Is there a gap in a four-state chain with the moves 01 ↔ 02 and 23 ↔ 32?

Each site of an infinite chain has the states |0⟩, |1⟩, |2⟩, |3⟩, and H = Σhᵢ, where hᵢ acts on 2 consecutive sites as P₁ + P₂ + 2P₃, with orthogonal projectors on
P₁: 2|01⟩ − |02⟩
P₂: |23⟩ − 3|32⟩
P₃: the span of |12⟩, |31⟩
Bound Δ, the infimum of the positive spectrum over all finite defects and domain walls between zero-energy states.

All bounds are rounded outwards (lower ones down, upper ones up). The percentage width comes from the printed bounds.

The moves conserve the counts N(1) + N(2) and N(3). Up to period 3, the repeating patterns on which no term acts are 0, 1, 2, 3, 03, 003 and 033.

Upper bounds. H maps a finite defect in such patterns only to other shapes and positions of it, and any positive level among these is at least Δ. A search of hundreds of defects for low levels gave these examples:
- …000 222… and …000 1 222… form a closed class, which stays in place. On it 5H = [[1,−2], [−2,14]]. Here the lowest level is (15 − √185)/10 ≤ 0.1399.
- …000 123 000…, …000 223 000…, …000 132 000…, …000 232 000… and …000 322 000… form a closed class, which stays in place. On it 10H = [[29,−4,−3,0,0], [−4,3,0,−3,0], [−3,0,17,−4,0], [0,−3,−4,12,−3], [0,0,0,−3,9]]. Here the lowest level is at most 0.1275.
- …000 1233 000… belongs to a closed class of 9 shapes, which stays in place. Here the lowest level is at most 0.1253.
- …000 12 333… reaches more than 1000 shapes. Keeping 3, 10, 40, 200, 1000 of them, always adding the narrowest neighbour (widths up to 3, 5, 9, 20, 45), and minimizing ⟨H²⟩/⟨H⟩, which ignores zero modes, gives Δ ≤ 0.610, 0.138, 0.124816, 0.124815, 0.124815.

On 3 sites, h₁+h₂ splits the strings on which it acts into connected classes:
001 002 (and 6 more with this spectrum): [[4,−2], [−2,1]]/5, eigenvalues 0, 1
012 022: [[14,−2], [−2,1]]/5, characteristic polynomial 5x² − 15x + 2, eigenvalues (15 − √185)/10, (15 + √185)/10
013 023 032: [[8,−4,0], [−4,3,−3], [0,−3,9]]/10, characteristic polynomial x(50x² − 100x + 49), eigenvalues 0, (10 − √2)/10, (10 + √2)/10
031 (and 10 more with this spectrum): 2
123 132 (and 1 more with this spectrum): [[21,−3], [−3,9]]/10, characteristic polynomial 5x² − 15x + 9, eigenvalues (15 − 3√5)/10, (15 + 3√5)/10
223 232 322 (and 1 more with this spectrum): [[1,−3,0], [−3,10,−3], [0,−3,9]]/10, eigenvalues 0, 7/10, 13/10
312: 4

A short certificate, checked exactly, is M = {h₁,h₂} + ΣᵢΣ_P aᵢ(P) g(P) Pᵢ ≥ 0, where h = Σg(P) P:
projector | g | a₁, a₂ | g − Σa
P₁ | 1 | 0.942, 0.001 | 0.057
P₂ | 1 | 0.118, 0.825 | 0.057
P₃ | 2 | 0.243, 1.7 | 0.057
The anticommutators have total weight 1 at distance 1, as in H², and farther terms commute and have products ≥ 0. So the translates of M add up to at most H² − 0.057H, and Δ ≥ 0.057. On each class of connected states on which a term acts, M is
001 002 (and 3 more with this spectrum): [[4,−2], [−2,1]]/5000, eigenvalues 0, 1/1000
010 020 (and 1 more with this spectrum): [[1884,−942], [−942,471]]/2500, eigenvalues 0, 471/500
012 022: [[18384,−2942], [−2942,471]]/2500, characteristic polynomial 12500x² − 94275x + 7, eigenvalues 0.0000743, 7.54
013 023 032: eigenvalues 0, 0.631, 1.18
031 (and 4 more with this spectrum): 17/5
120 (and 5 more with this spectrum): 243/500
123 132: [[1937,−1695], [−1695,1485]]/2000, eigenvalues 0.000500, 1.71
223 232 322 (and 1 more with this spectrum): [[825,−2775,900], [−2775,9343,−3054], [900,−3054,1062]]/10000, eigenvalues 0, 0.00599, 1.12
230 320: [[59,−177], [−177,531]]/5000, eigenvalues 0, 59/500
231 321: [[19059,−3177], [−3177,531]]/5000, characteristic polynomial 25000x² − 97950x + 27, eigenvalues 0.000276, 3.92
312: 5943/500

Lower bounds. Let εₘ be the least nonzero level of m consecutive terms with open ends. Terms more than 1 apart commute, so their products are ≥ 0, and ‖h‖ ≤ 2. Squaring the block and adding its translates, as Knabe did, then gives Δ ≥ (mεₘ − 2)/(m − 1), which no length below makes positive. More flexibly, a semidefinite program makes Σᵢⱼhᵢhⱼ/(m − |i − j|) − γΣhᵢ/m + Y⊗1 − 1⊗Y ≥ 0 on the block, where Y acts on the excited states of m − 1 terms, within each class of strings that they connect. Over all translates Y cancels and only distant products are missing, so H² ≥ γH and Δ ≥ γ.
m | largest matrix | εₘ ≥ | in the class of | unknowns in Y | γ | seconds
2 | 3 | 0.1398 | 012 | 4 | 0.0591 | 0.06
3 | 6 | 0.1274 | 0123 | 37 | 0.1227 | 0.3
4 | 10 | 0.1252 | 01233 | 244 | 0.124753 | 2
5 | 20 | 0.1248 | 012333 | 1411 | 0.124812 | 9

What mattered at m = 5. Each version of that inequality is limited by a worst block state (uncertified), whose products at distance 0, 1, … add up to about the best γ, in units of its energy. With Y = 0 it has 60, 36, 4, <1, ≈0% of its energy on successive terms, whereas Y forces equal shares.
version | % of its energy in the leading parts of h | products by distance | γ
Y = 0 | P₁: 60, P₃: 36, P₂: 4 | 1.357, −1.563, 0.037, 0.001, ≈0 | none
no products beyond distance 1 | P₁: 60, P₃: 32, P₂: 8 | 1.3224, −1.2587 | 0.0637
full | P₁: 63, P₃: 32, P₂: 5 | 1.324, −1.229, 0.029, 0.001, ≈0 | 0.124812

So 0.124812 ≤ Δ ≤ 0.124815, a width of 0.0024% of the upper bound.